Which orbitals need the T2′ condition

Example 1: sulfur dioxide, in 6-31G

Sulfur dioxide (O₂S, SMILES O=S=O, with its heavy atoms numbered from the left). Its nuclei are fixed at these points, in Å:
O1 0 −1.219 0.378
S 0 0 −0.378
O3 0 1.219 0.378
We keep 18 electrons in 24 localized RHF/6-31G orbitals, and freeze 14 core electrons. Filled in Hartree–Fock: 1 = sp(O1), 2 = p(O1), 3 = σ(O1–S), 4 = πx(O1–S), 5 = sp(S), 6 = σ(S–O3), 7 = πx(S–O3), 8 = sp(O3), 9 = p(O3). Empty: 10 = σ*(O1–S), 11 = πx*(O1–S–O3), 12 = σ*(S–O3). Outer (empty, and beyond the valence shells): 13–16 = s, px, py, pz on O1; 17–20 = s, px, py, pz on S; 21–24 = s, px, py, pz on O3.

H is the Hamiltonian in these orbitals, defined by its integrals rounded to doubles, and E₀ is its lowest singlet energy, in this finite basis and not the continuum. Energies are in millihartree, measured from the Hartree–Fock energy, rounded to −546.90643 hartree. Hartree–Fock means the solution that our iterations reach, which need not be the lowest. Bounds are proved, rounding errors included, and other numbers are only computed. The bounds are rounded outwards, and the windows between them come from the printed numbers, as do percentages. A solve can stop short of its optimum, usually by under 0.1 millihartree, so two solves of the same program can differ slightly.

A lower bound L comes from a semidefinite program that writes H − L as a sum of squares, plus terms that vanish at this electron number and spin. The P, Q and G conditions supply the squares O†O in which O is a sum of terms a_p a_q (P), of terms a†_p a†_q (Q), or of terms a†_p a_q and a constant (G). The T2′ condition supplies (C + u)†(C + u) + (C + v)(C + v)†, whose three-body parts cancel. Here C is a sum of cubic terms a†_p a_q a_r, and u and v are sums of single annihilators. We use the doublet part of T2′, in which C has spin ½ and is a sum of terms E_pq a_r, where E_pq = a†_p↑ a_q↑ + a†_p↓ a_q↓. The dual program minimizes the energy over one- and two-electron density matrices that give the vanishing terms a zero mean and no allowed square a negative one. No real state need have these relaxed density matrices. A square's mean is a quadratic form in its coefficients, so each condition says that this form's matrix has no negative eigenvalue. To write it, we normal-order the terms with respect to Hartree–Fock, and count distinct products of spin-orbital operators as orthonormal.

An upper bound comes from a trial state, for which we try two or more choices of orbitals and starting point, suggested by a rough solve with T2′, and keep the most promising. Apart from the bound, we compute the state's second-order perturbation correction, from a random sample of its terms if there are too many to sum.

A selected-CI trial state of about 500,000 determinants in natural orbitals gives E₀ ≤ −352.8, and second-order perturbation theory would lower its energy by 6.7. P, Q and G give E₀ ≥ −447.4, so the window between the bounds is 94.6 wide.

The whole T2′ matrix has rows for 24³ = 13824 index triples pqr. It gives E₀ ≥ −362.8, a window of 10.0. To see which orbitals it needs, we now allow only the triples with at least two indices in a set A, and let u and v range over all orbitals. Each round tries adding each group of orbitals to A, and keeps the change that gains most. Where two tries are the same up to symmetry, we may solve just one. We stop once we have 94% of the whole matrix's gain or 70% of its triples, or when only one group is left. A group's change in occupation is the sum of |occupation − Hartree–Fock occupation| over its orbitals.
group | orbitals | change in occupation in the trial state | in the relaxed density matrices of P, Q and G
filled(O1) | 1, 2 | 0.054 | 0.093
σ(O1–S) | 3, 10 | 0.080 | 0.104
πx(O1–S) | 4 | 0.081 | 0.106
sp(S) | 5 | 0.023 | 0.048
σ(S–O3) | 6, 12 | 0.080 | 0.104
πx(S–O3) | 7 | 0.081 | 0.106
filled(O3) | 8, 9 | 0.054 | 0.093
πx(O1–S–O3) | 11 | 0.146 | 0.213
outer(O1) | 13–16 | 0.038 | 0.055
outer(S) | 17–20 | 0.023 | 0.058
outer(O3) | 21–24 | 0.038 | 0.055

Before trying a change, we find the lowest and the fifth-lowest eigenvalue of the enlarged T2′ matrix at the present relaxed density matrices, in thousandths. A negative eigenvalue is a violation, and any above −0.05 is shown as 0. We also find the excess pair energy: how much lower the relaxed density matrices put the mean of H's double excitations ij → ab, from occupied to empty orbitals, than the trial state does. It counts the excitations whose four indices would contain an allowed triple for the first time. We leave it out where it is negligible for every change, and altogether if the relaxed one-electron density matrix, with either none or all of the triples, is far from the trial state's.

Round 1, with A empty.
change | new triples | lowest eigenvalue | fifth | excess pair energy
filled(O1) | 272 | −1.2 | 0 | 12.3
σ(O1–S) | 272 | 0 | 0 | 12.2
πx(O1–S) | 70 | 0 | 0 | 4.1
sp(S) | 70 | 0 | 0 | 6.6
σ(S–O3) | 272 | 0 | 0 | 12.2
πx(S–O3) | 70 | 0 | 0 | 4.1
filled(O3) | 272 | −1.2 | 0 | 12.3
πx(O1–S–O3) | 70 | 0 | 0 | 7.7
outer(O1) | 1024 | −1.5 | −0.1 | 15.2
outer(S) | 1024 | −0.4 | 0 | 7.3
outer(O3) | 1024 | −1.5 | −0.1 | 15.2
Gains (here and below, from the unrounded bounds), largest first: outer(O1) 0.22, outer(O3) 0.22, filled(O1) 0.00, σ(O1–S) 0.00, πx(O1–S) 0.00, sp(S) 0.00, σ(S–O3) 0.00, πx(S–O3) 0.00, filled(O3) 0.00, πx(O1–S–O3) 0.00, outer(S) 0.00.
We add outer(O1), which allows 4³ + 3·4²·20 = 1024 triples and gives E₀ ≥ −447.2, a window of 94.4.

Round 2, with A = {13–16}.
change | new triples | lowest eigenvalue | fifth | excess pair energy
filled(O1) | 1136 | −4.9 | −2.5 | 6.4
σ(O1–S) | 1136 | −4.5 | −1.8 | 14.1
πx(O1–S) | 526 | −2.7 | −0.7 | 3.0
sp(S) | 526 | −1.0 | −0.2 | 8.1
σ(S–O3) | 1136 | −1.6 | −0.9 | 13.3
πx(S–O3) | 526 | −0.9 | −0.1 | 5.2
filled(O3) | 1136 | −1.5 | −0.4 | 13.3
πx(O1–S–O3) | 526 | −2.0 | −0.4 | 7.7
outer(S) | 2560 | −2.4 | −0.9 | 9.3
outer(O3) | 2560 | −2.0 | −0.7 | 15.6
Gains, largest first: filled(O1) 3.8, σ(O1–S) 3.2, πx(O1–S) 1.1, outer(S) 1.0, πx(O1–S–O3) 0.65, outer(O3) 0.56, σ(S–O3) 0.49, sp(S) 0.20, filled(O3) 0.20, πx(S–O3) 0.14.
We add filled(O1), which allows 6³ + 3·6²·18 = 2160 triples and gives E₀ ≥ −443.4, a window of 90.6.

Round 3, with A = {1, 2, 13–16}.
change | new triples | lowest eigenvalue | fifth | excess pair energy
σ(O1–S) | 1424 | −5.2 | −3.4 | 13.3
πx(O1–S) | 682 | −3.1 | −1.9 | 7.7
sp(S) | 682 | −3.7 | −1.6 | 8.7
σ(S–O3) | 1424 | −5.6 | −3.6 | 18.3
πx(S–O3) | 682 | −2.2 | −0.8 | 6.0
filled(O3) | 1424 | −3.0 | −1.9 | 14.1
πx(O1–S–O3) | 682 | −2.9 | −1.5 | 12.1
outer(S) | 3040 | −4.7 | −2.4 | 10.2
outer(O3) | 3040 | −2.9 | −1.4 | 16.3
Gains, largest first: σ(O1–S) 6.9, outer(S) 3.8, πx(O1–S) 3.2, σ(S–O3) 3.2, πx(O1–S–O3) 2.3, sp(S) 1.6, outer(O3) 1.6, filled(O3) 1.5, πx(S–O3) 0.71.
We add σ(O1–S), which allows 8³ + 3·8²·16 = 3584 triples and gives E₀ ≥ −436.5, a window of 83.7.

Round 4, with A = {1–3, 10, 13–16}.
change | new triples | lowest eigenvalue | fifth | excess pair energy
πx(O1–S) | 790 | −6.3 | −3.4 | 7.6
sp(S) | 790 | −5.5 | −3.7 | 9.7
σ(S–O3) | 1616 | −7.9 | −5.2 | 18.0
πx(S–O3) | 790 | −4.5 | −2.2 | 8.7
filled(O3) | 1616 | −6.5 | −4.1 | 18.0
πx(O1–S–O3) | 790 | −8.7 | −3.2 | 15.6
outer(S) | 3328 | −7.8 | −4.2 | 12.0
outer(O3) | 3328 | −4.3 | −2.4 | 17.0
Gains, largest first: πx(O1–S) 8.0, outer(S) 7.6, πx(O1–S–O3) 7.1, σ(S–O3) 6.2, filled(O3) 4.7, sp(S) 4.3, outer(O3) 3.7, πx(S–O3) 2.5.
We add πx(O1–S), which allows 9³ + 3·9²·15 = 4374 triples and gives E₀ ≥ −428.5, a window of 75.7.

Round 5, with A = {1–4, 10, 13–16}.
change | new triples | lowest eigenvalue | fifth | excess pair energy
sp(S) | 826 | −6.7 | −3.8 | 10.1
σ(S–O3) | 1676 | −9.1 | −5.7 | 16.2
πx(S–O3) | 826 | −6.0 | −3.8 | 9.0
filled(O3) | 1676 | −8.3 | −4.8 | 17.7
πx(O1–S–O3) | 826 | −6.8 | −3.3 | 9.8
outer(S) | 3400 | −8.6 | −4.8 | 10.9
outer(O3) | 3400 | −5.4 | −3.0 | 17.9
Gains, largest first: outer(S) 10.2, σ(S–O3) 9.3, filled(O3) 6.9, πx(O1–S–O3) 6.9, sp(S) 6.5, outer(O3) 5.2, πx(S–O3) 4.7.
We add outer(S), which allows 13³ + 3·13²·11 = 7774 triples and gives E₀ ≥ −418.2, a window of 65.4.

Round 6, with A = {1–4, 10, 13–20}.
change | new triples | lowest eigenvalue | fifth | excess pair energy
sp(S) | 850 | −6.1 | −3.7 | 6.6
σ(S–O3) | 1676 | −8.6 | −5.1 | 14.8
πx(S–O3) | 850 | −5.4 | −3.5 | 8.9
filled(O3) | 1676 | −7.5 | −4.4 | 16.9
πx(O1–S–O3) | 850 | −7.1 | −3.0 | 10.1
outer(O3) | 3208 | −6.6 | −3.3 | 19.3
Gains, largest first: σ(S–O3) 12.1, πx(O1–S–O3) 9.1, filled(O3) 8.3, outer(O3) 8.1, sp(S) 6.8, πx(S–O3) 5.6.
We add σ(S–O3), which allows 15³ + 3·15²·9 = 9450 triples and gives E₀ ≥ −406.1, a window of 53.3.

Round 7, with A = {1–4, 6, 10, 12–20}.
change | new triples | lowest eigenvalue | fifth | excess pair energy
sp(S) | 790 | −4.5 | −3.6 | 4.0
πx(S–O3) | 790 | −6.8 | −3.9 | 8.9
filled(O3) | 1532 | −6.0 | −3.9 | 15.9
πx(O1–S–O3) | 790 | −9.0 | −3.5 | 9.8
outer(O3) | 2824 | −7.7 | −3.6 | 18.8
Gains, largest first: outer(O3) 14.1, πx(O1–S–O3) 12.1, filled(O3) 10.6, πx(S–O3) 8.1, sp(S) 7.0.
We add outer(O3), which allows 19³ + 3·19²·5 = 12274 triples and gives E₀ ≥ −391.9, a window of 39.1.

So 89% of the triples gain 55.5 of the possible 84.6, or 66%.

Example 2: sulfur dioxide with its O1–S and S–O3 bonds stretched to 1.65 Å, in 6-31G

The definitions and methods carry over from above, with every symbol now referring to this example.

Sulfur dioxide (O₂S, SMILES O=S=O, with its heavy atoms numbered from the left), with its O1–S and S–O3 bonds stretched from 1.43 to 1.65 Å. Its nuclei are fixed at these points, in Å:
O1 0 −1.402 0.435
S 0 0 −0.435
O3 0 1.402 0.435
We keep 18 electrons in 24 localized RHF/6-31G orbitals, and freeze 14 core electrons. Filled in Hartree–Fock: 1 = s(O1), 2 = p(O1), 3 = σ(O1–S), 4 = πx(O1–S), 5 = sp(S), 6 = σ(S–O3), 7 = πx(S–O3), 8 = s(O3), 9 = p(O3). Empty: 10 = σ*(O1–S), 11 = πx*(O1–S–O3), 12 = σ*(S–O3). Outer (empty, and beyond the valence shells): 13–16 = s, px, py, pz on O1; 17–20 = s, px, py, pz on S; 21–24 = s, px, py, pz on O3.

Energies are in millihartree, measured from the Hartree–Fock energy, rounded to −546.92421 hartree.

A selected-CI trial state of about 1 million determinants in natural orbitals gives E₀ ≤ −414.1, and second-order perturbation theory would lower its energy by 6.6. P, Q and G give E₀ ≥ −518.3, so the window between the bounds is 104.2 wide.

The whole T2′ matrix has rows for 24³ = 13824 index triples pqr. It gives E₀ ≥ −427.0, a window of 12.9. To see which orbitals it needs, we now allow only the triples with at least one index in a set A, and let u and v range over all orbitals.
group | orbitals | change in occupation in the trial state | in the relaxed density matrices of P, Q and G
filled(O1) | 1, 2 | 0.072 | 0.132
σ(O1–S) | 3, 10 | 0.159 | 0.208
πx(O1–S) | 4 | 0.153 | 0.183
sp(S) | 5 | 0.032 | 0.060
σ(S–O3) | 6, 12 | 0.159 | 0.208
πx(S–O3) | 7 | 0.153 | 0.183
filled(O3) | 8, 9 | 0.072 | 0.132
πx(O1–S–O3) | 11 | 0.284 | 0.382
outer(O1) | 13–16 | 0.041 | 0.059
outer(S) | 17–20 | 0.025 | 0.058
outer(O3) | 21–24 | 0.041 | 0.059

Round 1, with A empty.
change | new triples | lowest eigenvalue | fifth | excess pair energy
filled(O1) | 3176 | −11.2 | −5.9 | 26.8
σ(O1–S) | 3176 | −22.9 | −12.1 | 33.2
πx(O1–S) | 1657 | −13.0 | −8.0 | 17.1
sp(S) | 1657 | −13.7 | −7.0 | 17.1
σ(S–O3) | 3176 | −22.9 | −12.1 | 33.2
πx(S–O3) | 1657 | −13.0 | −8.0 | 17.1
filled(O3) | 3176 | −11.2 | −5.9 | 26.8
πx(O1–S–O3) | 1657 | −14.4 | −6.1 | 17.1
outer(O1) | 5824 | −8.0 | −5.4 | 21.9
outer(S) | 5824 | −8.1 | −4.9 | 19.5
outer(O3) | 5824 | −8.0 | −5.4 | 21.9
Gains (here and below, from the unrounded bounds), largest first: σ(O1–S) 14.2, σ(S–O3) 14.2, outer(O1) 11.2, outer(O3) 11.2, filled(O1) 10.5, filled(O3) 10.5, outer(S) 7.3, sp(S) 5.1, πx(O1–S–O3) 3.1, πx(O1–S) 2.8, πx(S–O3) 2.8.
We add σ(O1–S), which allows 24³ − 22³ = 3176 triples and gives E₀ ≥ −504.1, a window of 90.0.

Round 2, with A = {3, 10}.
change | new triples | lowest eigenvalue | fifth | excess pair energy
filled(O1) | 2648 | −11.8 | −5.6 | 16.3
πx(O1–S) | 1387 | −12.3 | −7.5 | 11.4
sp(S) | 1387 | −13.9 | −6.9 | 10.3
σ(S–O3) | 2648 | −22.0 | −10.2 | 22.8
πx(S–O3) | 1387 | −13.3 | −7.8 | 14.5
filled(O3) | 2648 | −11.5 | −6.6 | 19.2
πx(O1–S–O3) | 1387 | −15.5 | −7.4 | 12.2
outer(O1) | 4816 | −8.2 | −5.1 | 14.4
outer(S) | 4816 | −9.9 | −4.8 | 12.2
outer(O3) | 4816 | −8.6 | −5.9 | 20.0
Gains, largest first: σ(S–O3) 19.6, filled(O3) 16.4, filled(O1) 16.3, outer(O1) 16.2, outer(O3) 14.8, outer(S) 12.3, πx(O1–S–O3) 10.7, sp(S) 10.5, πx(O1–S) 8.5, πx(S–O3) 7.5.
We add σ(S–O3), which allows 24³ − 20³ = 5824 triples and gives E₀ ≥ −484.5, a window of 70.4.

Round 3, with A = {3, 6, 10, 12}.
change | new triples | lowest eigenvalue | fifth | excess pair energy
filled(O1) | 2168 | −9.4 | −4.7 | 12.4
πx(O1–S) | 1141 | −13.4 | −5.5 | 9.2
sp(S) | 1141 | −9.9 | −4.4 | 6.3
πx(S–O3) | 1141 | −13.3 | −5.5 | 9.2
filled(O3) | 2168 | −9.4 | −4.7 | 12.4
πx(O1–S–O3) | 1141 | −15.1 | −6.7 | 8.1
outer(O1) | 3904 | −7.3 | −4.4 | 13.1
outer(S) | 3904 | −6.9 | −3.6 | 7.4
outer(O3) | 3904 | −7.3 | −4.4 | 13.1
Gains, largest first: filled(O1) 15.9, filled(O3) 15.9, outer(O1) 15.7, outer(O3) 15.7, πx(O1–S–O3) 14.1, outer(S) 10.8, πx(O1–S) 10.6, πx(S–O3) 10.6, sp(S) 9.2.
We add filled(O1), which allows 24³ − 18³ = 7992 triples and gives E₀ ≥ −468.6, a window of 54.5.

Round 4, with A = {1–3, 6, 10, 12}.
change | new triples | lowest eigenvalue | fifth | excess pair energy
πx(O1–S) | 919 | −15.5 | −5.1 | 6.4
sp(S) | 919 | −8.9 | −3.7 | 5.5
πx(S–O3) | 919 | −11.1 | −4.8 | 9.2
filled(O3) | 1736 | −8.5 | −4.2 | 11.9
πx(O1–S–O3) | 919 | −13.5 | −7.3 | 7.5
outer(O1) | 3088 | −3.9 | −1.9 | 3.4
outer(S) | 3088 | −5.6 | −2.6 | 5.6
outer(O3) | 3088 | −6.4 | −4.0 | 12.5
Gains, largest first: filled(O3) 14.9, outer(O3) 14.7, πx(O1–S–O3) 12.3, πx(O1–S) 11.1, πx(S–O3) 9.6, outer(S) 8.6, sp(S) 8.1, outer(O1) 7.0.
We add filled(O3), which allows 24³ − 16³ = 9728 triples and gives E₀ ≥ −453.7, a window of 39.6.

So 70% of the triples gain 64.6 of the possible 91.3, or 71%.

Example 3: the anion HOS⁻ (SMILES [O-]S) with its O–S bond stretched to 2.40 Å, in 6-31G*

The definitions and methods carry over from above, with every symbol now referring to this example.

The anion HOS⁻ (SMILES [O-]S), with its O–S bond stretched from 1.56 to 2.40 Å. Its nuclei are fixed at these points, in Å:
O 0.098 1.643 0
S −0.123 −0.746 0
H 1.191 −1.206 0
We keep 14 electrons in 28 localized RHF/6-31G* orbitals, and freeze 12 core electrons. Filled in Hartree–Fock: 1 = s(O), 2 = p(O), 3 = pz(O), 4 = σ(O–S), 5 = s(S), 6 = pz(S), 7 = σ(S–H). Empty: 8 = σ*(O–S), 9 = σ*(S–H). Outer (empty, and beyond the valence shells): 10–18 = s, px, py, pz, dxy, dyz, dz², dxz, dx²−y² on O; 19–27 = s, px, py, pz, dxy, dyz, dz², dxz, dx²−y² on S; 28 = s on H.

Energies are in millihartree, measured from the Hartree–Fock energy, rounded to −472.80233 hartree.

A selected-CI trial state of about 1 million determinants in localized orbitals gives E₀ ≤ −328.6, and second-order perturbation theory would lower its energy by 2.2. P, Q and G give E₀ ≥ −445.7, so the window between the bounds is 117.1 wide.

The whole T2′ matrix has rows for 28³ = 21952 index triples pqr. It gives E₀ ≥ −338.1, a window of 9.5. To see which orbitals it needs, we now allow only the triples with at least two indices in a set A, and let u and v range over all orbitals. Each round tries adding each group of orbitals to A, and also loosening the rule so that a triple needs one index fewer in A, and keeps the change that gains most per new triple.
group | orbitals | change in occupation in the trial state | in the relaxed density matrices of P, Q and G
filled(O) | 1–3 | 0.124 | 0.500
σ(O–S) | 4, 8 | 0.413 | 0.845
filled(S) | 5, 6 | 0.081 | 0.188
σ(S–H) | 7, 9 | 0.089 | 0.160
outer s | 10, 19, 28 | 0.023 | 0.039
outer p | 11–13, 20–22 | 0.080 | 0.112
outer d | 14–18, 23–27 | 0.071 | 0.117

Round 1, with A empty.
change | new triples | lowest eigenvalue | fifth
filled(O) | 702 | −3.8 | −2.2
σ(O–S) | 320 | −0.5 | 0
filled(S) | 320 | −4.0 | 0
σ(S–H) | 320 | −7.0 | −3.2
outer s | 702 | 0 | 0
outer p | 2592 | −0.5 | 0
outer d | 6400 | −3.0 | −2.6
Gains (here and below, from the unrounded bounds), largest first: filled(O) 5.4, outer d 4.7, σ(S–H) 0.56, filled(S) 0.07, σ(O–S) 0.00, outer s 0.00, outer p 0.00.
We add filled(O), which allows 3³ + 3·3²·25 = 702 triples and gives E₀ ≥ −440.3, a window of 111.7.

Round 2, with A = {1–3}.
change | new triples | lowest eigenvalue | fifth
σ(O–S) | 1148 | −34.6 | −9.5
filled(S) | 1148 | −6.7 | −4.4
σ(S–H) | 1148 | −11.2 | −6.6
outer s | 1890 | −3.9 | −1.9
outer p | 4644 | −6.1 | −2.9
outer d | 9100 | −6.6 | −3.6
looser rule | 5625 | −15.8 | −7.5
Gains, largest first: looser rule 34.2, σ(O–S) 30.9, outer d 18.3, outer p 8.9, outer s 2.3, filled(S) 2.1, σ(S–H) 2.0.
We add σ(O–S), which allows 5³ + 3·5²·23 = 1850 triples and gives E₀ ≥ −409.4, a window of 80.8.

Round 3, with A = {1–4, 8}.
change | new triples | lowest eigenvalue | fifth
filled(S) | 1580 | −11.5 | −8.7
σ(S–H) | 1580 | −16.1 | −10.4
outer s | 2502 | −4.9 | −2.4
outer p | 5652 | −10.0 | −5.6
outer d | 10300 | −16.1 | −7.0
looser rule | 7935 | −21.6 | −14.8
Gains, largest first: looser rule 30.0, outer d 16.2, outer p 13.2, filled(S) 11.8, outer s 7.3, σ(S–H) 6.8.
We add filled(S), which allows 7³ + 3·7²·21 = 3430 triples and gives E₀ ≥ −397.6, a window of 69.0.

Round 4, with A = {1–6, 8}.
change | new triples | lowest eigenvalue | fifth
σ(S–H) | 1916 | −16.8 | −11.2
outer s | 2970 | −4.7 | −2.7
outer p | 6372 | −9.0 | −5.2
outer d | 11020 | −13.0 | −6.8
looser rule | 9261 | −19.7 | −12.2
Gains, largest first: looser rule 47.4, σ(S–H) 27.1, outer d 24.0, outer p 17.9, outer s 9.2.
We add σ(S–H), which allows 9³ + 3·9²·19 = 5346 triples and gives E₀ ≥ −370.5, a window of 41.9.

Round 5, with A = {1–9}.
change | new triples | lowest eigenvalue | fifth
outer s | 3294 | −4.4 | −2.4
outer p | 6804 | −7.1 | −4.6
outer d | 11260 | −6.5 | −4.2
looser rule | 9747 | −10.9 | −6.3
Gains, largest first: looser rule 30.7, outer p 19.2, outer d 15.6, outer s 10.3.
We loosen the rule to at least one index in A, which allows 28³ − 19³ = 15093 triples and gives E₀ ≥ −339.9, a window of 11.3.

So 69% of the triples gain 105.8 of the possible 107.6, or 98%.

Example 4: disulfane with its H3–S1–S2–H4 dihedral at 0°, in 6-31G

The definitions and methods carry over from above, with every symbol now referring to this example.

Disulfane (H₂S₂, SMILES SS, with its heavy atoms numbered from the left), turned about its S1–S2 bond so that the dihedral H3–S1–S2–H4 is 0° (from 96°). Its nuclei are fixed at these points, in Å:
S1 −0.095 1.018 0.078
S2 0.095 −1.018 0.078
H3 −0.112 1.207 −1.249
H4 0.112 −1.207 −1.249
We keep 14 electrons in 20 localized RHF/6-31G orbitals, and freeze 20 core electrons. Filled in Hartree–Fock: 1 = sp(S1), 2 = p(S1), 3 = σ(S1–S2), 4 = σ(S1–H3), 5 = sp(S2), 6 = p(S2), 7 = σ(S2–H4). Empty: 8 = σ*(S1–S2), 9 = σ*(S1–H3), 10 = σ*(S2–H4). Outer (empty, and beyond the valence shells): 11–14 = s, px, py, pz on S1; 15–18 = s, px, py, pz on S2; 19 = s on H3; 20 = s on H4.

Energies are in millihartree, measured from the Hartree–Fock energy, rounded to −796.07170 hartree.

A selected-CI trial state of about 1 million determinants in localized orbitals gives E₀ ≤ −129.0, and second-order perturbation theory would lower its energy by 0.12. P, Q and G give E₀ ≥ −165.8, so the window between the bounds is 36.8 wide.

The whole T2′ matrix has rows for 20³ = 8000 index triples pqr. It gives E₀ ≥ −130.1, a window of 1.1. To see which orbitals it needs, we now allow only the triples with at least two indices in a set A, and let u and v range over all orbitals. Each round tries adding each group of orbitals to A, and keeps the change that gains most. Where two tries are the same up to symmetry, we may solve just one.
group | orbitals | change in occupation in the trial state | in the relaxed density matrices of P, Q and G
sp(S1) | 1 | 0.021 | 0.030
p(S1) | 2 | 0.016 | 0.036
σ(S1–S2) | 3, 8 | 0.088 | 0.110
σ(S1–H3) | 4, 9 | 0.064 | 0.076
sp(S2) | 5 | 0.021 | 0.030
p(S2) | 6 | 0.016 | 0.036
σ(S2–H4) | 7, 10 | 0.064 | 0.076
outer s(S1) | 11 | 0.007 | 0.013
outer p(S1) | 12–14 | 0.022 | 0.034
outer s(S2) | 15 | 0.007 | 0.013
outer p(S2) | 16–18 | 0.022 | 0.034
outer(H3) | 19 | 0.002 | 0.004
outer(H4) | 20 | 0.002 | 0.004

We also find the excess pair energy: how much lower the relaxed density matrices put the mean of H's double excitations ij → ab, from occupied to empty orbitals, than the trial state does. It counts the excitations whose four indices would contain an allowed triple for the first time. We leave it out where it is negligible for every change, and altogether if the relaxed one-electron density matrix, with either none or all of the triples, is far from the trial state's.

Round 1, with A empty.
change | new triples | lowest eigenvalue | fifth | excess pair energy
sp(S1) | 58 | 0 | 0 | 3.6
p(S1) | 58 | 0 | 0 | 1.4
σ(S1–S2) | 224 | −0.9 | −0.3 | 8.6
σ(S1–H3) | 224 | −3.4 | −1.9 | 5.3
sp(S2) | 58 | 0 | 0 | 3.6
p(S2) | 58 | 0 | 0 | 1.4
σ(S2–H4) | 224 | −3.4 | −1.9 | 5.3
outer s(S1) | 58 | 0 | 0 | 0.7
outer p(S1) | 486 | 0 | 0 | 2.5
outer s(S2) | 58 | 0 | 0 | 0.7
outer p(S2) | 486 | 0 | 0 | 2.5
outer(H3) | 58 | 0 | 0 | 0.4
outer(H4) | 58 | 0 | 0 | 0.4
Gains (here and below, from the unrounded bounds), largest first: σ(S1–H3) 0.48, σ(S2–H4) 0.48, σ(S1–S2) 0.02, sp(S1) 0.01, p(S1) 0.01, sp(S2) 0.01, p(S2) 0.01, outer s(S1) 0.00, outer p(S1) 0.00, outer s(S2) 0.00, outer p(S2) 0.00, outer(H3) 0.00, outer(H4) 0.00.
We add σ(S1–H3), which allows 2³ + 3·2²·18 = 224 triples and gives E₀ ≥ −165.3, a window of 36.3.

Round 2, with A = {4, 9}.
change | new triples | lowest eigenvalue | fifth | excess pair energy
sp(S1) | 262 | −3.5 | −2.5 | 5.3
p(S1) | 262 | −2.4 | −1.2 | 2.2
σ(S1–S2) | 608 | −5.4 | −4.2 | 10.2
sp(S2) | 262 | −1.5 | −0.8 | 4.2
p(S2) | 262 | −1.2 | −0.7 | 1.5
σ(S2–H4) | 608 | −4.9 | −3.1 | 6.1
outer s(S1) | 262 | −1.8 | −1.0 | 1.4
outer p(S1) | 1026 | −3.5 | −2.4 | 4.3
outer s(S2) | 262 | −0.7 | −0.4 | 1.0
outer p(S2) | 1026 | −1.8 | −0.8 | 3.0
outer(H3) | 262 | −1.0 | −0.6 | 0.2
outer(H4) | 262 | −0.3 | −0.1 | 0.5
Gains, largest first: outer p(S1) 2.3, σ(S1–S2) 2.2, sp(S1) 1.3, σ(S2–H4) 1.3, p(S1) 0.56, outer s(S1) 0.42, outer(H3) 0.38, outer p(S2) 0.26, sp(S2) 0.17, p(S2) 0.12, outer s(S2) 0.10, outer(H4) 0.05.
We add outer p(S1), which allows 5³ + 3·5²·15 = 1250 triples and gives E₀ ≥ −163.0, a window of 34.0.

Round 3, with A = {4, 9, 12–14}.
change | new triples | lowest eigenvalue | fifth | excess pair energy
sp(S1) | 478 | −4.4 | −3.3 | 4.8
p(S1) | 478 | −2.9 | −1.7 | 2.7
σ(S1–S2) | 1004 | −7.7 | −4.8 | 10.3
sp(S2) | 478 | −2.0 | −1.1 | 4.6
p(S2) | 478 | −2.0 | −1.0 | 2.0
σ(S2–H4) | 1004 | −5.8 | −3.7 | 6.4
outer s(S1) | 478 | −2.1 | −1.3 | 2.5
outer s(S2) | 478 | −1.0 | −0.6 | 1.2
outer p(S2) | 1566 | −2.1 | −1.3 | 3.3
outer(H3) | 478 | −1.1 | −0.6 | 0.2
outer(H4) | 478 | −0.5 | −0.2 | 0.5
Gains, largest first: σ(S1–S2) 6.2, sp(S1) 3.1, σ(S2–H4) 2.2, p(S1) 1.5, outer s(S1) 1.4, outer p(S2) 0.94, outer(H3) 0.71, sp(S2) 0.66, p(S2) 0.45, outer s(S2) 0.34, outer(H4) 0.14.
We add σ(S1–S2), which allows 7³ + 3·7²·13 = 2254 triples and gives E₀ ≥ −156.9, a window of 27.9.

Round 4, with A = {3, 4, 8, 9, 12–14}.
change | new triples | lowest eigenvalue | fifth | excess pair energy
sp(S1) | 562 | −3.7 | −2.6 | 2.3
p(S1) | 562 | −3.0 | −1.9 | 1.6
sp(S2) | 562 | −4.1 | −2.7 | 4.6
p(S2) | 562 | −3.6 | −2.0 | 2.3
σ(S2–H4) | 1148 | −7.8 | −5.5 | 6.6
outer s(S1) | 562 | −2.6 | −1.5 | 2.0
outer s(S2) | 562 | −2.4 | −1.5 | 1.9
outer p(S2) | 1746 | −5.0 | −2.7 | 4.8
outer(H3) | 562 | −1.1 | −0.5 | 0.2
outer(H4) | 562 | −0.7 | −0.4 | 0.4
Gains, largest first: σ(S2–H4) 5.4, outer p(S2) 4.3, sp(S1) 3.4, p(S1) 2.6, sp(S2) 2.6, outer s(S1) 2.2, p(S2) 1.8, outer s(S2) 1.5, outer(H3) 0.80, outer(H4) 0.30.
We add σ(S2–H4), which allows 9³ + 3·9²·11 = 3402 triples and gives E₀ ≥ −151.5, a window of 22.5.

Round 5, with A = {3, 4, 7–10, 12–14}.
change | new triples | lowest eigenvalue | fifth | excess pair energy
sp(S1) | 598 | −3.3 | −2.2 | 1.8
p(S1) | 598 | −3.0 | −1.9 | 1.5
sp(S2) | 598 | −3.6 | −2.8 | 3.7
p(S2) | 598 | −4.3 | −2.5 | 2.7
outer s(S1) | 598 | −2.5 | −1.3 | 1.9
outer s(S2) | 598 | −3.0 | −1.8 | 2.0
outer p(S2) | 1782 | −6.8 | −3.3 | 4.7
outer(H3) | 598 | −1.0 | −0.5 | 0.1
outer(H4) | 598 | −1.2 | −0.6 | 0.2
Gains, largest first: outer p(S2) 8.4, sp(S2) 4.3, p(S2) 4.0, sp(S1) 3.7, p(S1) 3.0, outer s(S2) 2.7, outer s(S1) 2.6, outer(H4) 0.96, outer(H3) 0.81.
We add outer p(S2), which allows 12³ + 3·12²·8 = 5184 triples and gives E₀ ≥ −143.1, a window of 14.1.

Round 6, with A = {3, 4, 7–10, 12–14, 16–18}.
change | new triples | lowest eigenvalue | fifth | excess pair energy
sp(S1) | 562 | −2.9 | −1.9 | 1.3
p(S1) | 562 | −2.7 | −1.6 | 1.3
sp(S2) | 562 | −2.9 | −1.9 | 1.3
p(S2) | 562 | −2.7 | −1.6 | 1.3
outer s(S1) | 562 | −2.7 | −1.4 | 2.2
outer s(S2) | 562 | −2.7 | −1.4 | 2.2
outer(H3) | 562 | −1.0 | −0.5 | 0.1
outer(H4) | 562 | −1.0 | −0.5 | 0.1
Gains, largest first: sp(S1) 3.5, sp(S2) 3.5, outer s(S1) 3.3, outer s(S2) 3.3, p(S1) 2.7, p(S2) 2.7, outer(H3) 0.89, outer(H4) 0.89.
We add sp(S1), which allows 13³ + 3·13²·7 = 5746 triples and gives E₀ ≥ −139.6, a window of 10.6.

So 72% of the triples gain 26.2 of the possible 35.7, or 73%.